Temple and Schur bounds for Fe₃Mn as a three-armed star

Sites 1, 2, 4 are Fe³⁺ (s = 5/2); site 3 is Mn²⁺ (s = 5/2). H = Σ J Sᵢ·Sⱼ over 3 bonds (model values, cm⁻¹):
J = 60 on 1–2
J = 40 on 1–4
J = 22 on 1–3
Bound E(S), the lowest energy of total spin S, and find the ground state's spin.

Bounds are rounded outwards (lower ones down, upper ones up), and the squared elements w and the terms of Schur's sum are rounded up. Errors and differences come from the printed numbers.

With S(…) summing spins, H is H₀ = 40 S₁·S(2,3,4) plus V = 20 S₁·S₂ − 18 S₁·S₃. If S(2,4) and S(2,3,4) have spins a and b, H₀ has Kambe's levels ε = −20 b(b+1) + 20 S(S+1) − 175. Piece by piece,
  20 S₁·S₂ ≥ −20×(5/2)×(5/2 + 1) = −175
  −18 S₁·S₃ ≥ −18×(5/2)×(5/2) = −112.5
So V ≥ −175 − 112.5 = −287.5.

By Weyl, a sector's nth level is at least its nth ε − 287.5; ρ is this bound for n = 2. Its first Kambe state has ⟨H⟩ = η ≥ E, where each bond of V adds J × projection factors × the dot product of the groups it joins. V's squared elements w to other states follow from 6j symbols, and only nonzero ones are listed. Temple gives E ≥ η − Σw/(ρ − η) if η < ρ. The Schur complement gives E ≥ L if L < ρ and Σ w/(ε − 287.5 − L) ≤ η − L.

S = 5, 21 multiplets: (a, b) = (5, 15/2) at ε = −850, (4, 13/2) at −550, (5, 13/2) at −550, (3, 11/2) at −290, …
  η = −850 + 20×(1/3)×(−85/4) − 18×(1/3)×(−85/4) = −5185/6, between −864.167 and −864.166, and ρ = −837.5.
  To (4, 13/2) at −550: w = 20²×50/21 < 952.39
  To (5, 13/2) at −550: w = (20 + 2×18)²×50/63 < 2488.9
  Temple: E ≥ −864.167 − 3441.29/26.666 ≥ −993.3.
  Schur: L = −911 works, as 952.39/73.5 + 2488.9/73.5 ≤ 12.958 + 33.863 = 46.821 ≤ 46.833.

S = 4, 24 multiplets: (a, b) = (4, 13/2) at ε = −750, (5, 13/2) at −750, (3, 11/2) at −490, (4, 11/2) at −490, …
  η = −750 + 20×(4/13)×(−75/4) − 18×(5/13)×(−75/4) = −19125/26, between −735.58 and −735.57. The lowest ε is degenerate, so Weyl's E ≥ −1037.5 stands.

S = 6, 15 multiplets: (a, b) = (5, 15/2) at ε = −610, (4, 13/2) at −310, (5, 13/2) at −310, (3, 11/2) at −50, …
  η = −610 + 20×(1/3)×(−61/4) − 18×(1/3)×(−61/4) = −3721/6, between −620.17 and −620.16, and ρ = −597.5.
  To (4, 13/2) at −310: w = 20²×187/42 < 1781
  To (5, 13/2) at −310: w = (20 + 2×18)²×187/126 < 4655
  Temple: E ≥ −620.17 − 6436/22.66 ≥ −904.2, worse than Weyl's −897.5.
  Schur: L = −689.9 works, as 1781/92.4 + 4655/92.4 ≤ 19.28 + 50.38 = 69.66 ≤ 69.73.

S = 3, 24 multiplets: (a, b) = (3, 11/2) at ε = −650, (4, 11/2) at −650, (5, 11/2) at −650, (2, 9/2) at −430, …
  η = −650 + 20×(3/11)×(−65/4) − 18×(5/11)×(−65/4) = −13325/22, between −605.69 and −605.68. The lowest ε is degenerate, so Weyl's E ≥ −937.5 stands.

Diagonalization certifies −875.7569 ≤ E(5) ≤ −875.7568. Errors from that upper end, relative to η − E ≈ −864.166 + 875.7568 = 11.5908, with Schur and Ritz keeping the lowest Kambe states exactly:
  Weyl: ≥ −1137.5 (2258%)
  Temple: ≥ −993.3 (1014%)
  1 state: ≥ −911 (304%), ≤ −864.166 (100%)
  3 states: ≥ −876.45 (6.0%), ≤ −875.04 (6.2%)
  6 states: ≥ −875.775 (0.16%), ≤ −875.724 (0.28%)
  10 states: ≥ −875.7574 (<0.01%), ≤ −875.7558 (<0.01%)
Second-order perturbation theory, −864.166 − 952.39/300 − 2488.9/300 ≈ −875.64, is too high by 1.0% of η − E.

For other spins Weyl gives E(2) ≥ −837.5 from (2, 9/2), E(1) ≥ −737.5 from (1, 7/2), E(0) ≥ −637.5 from (0, 5/2), and no less for the rest. That leaves S = 3, 4 and 5 open. With every sector diagonalized, E(5) ≤ −875.7568 and any other spin has E ≥ −811.43, so 5 is lowest, by at least 64.3268 cm⁻¹.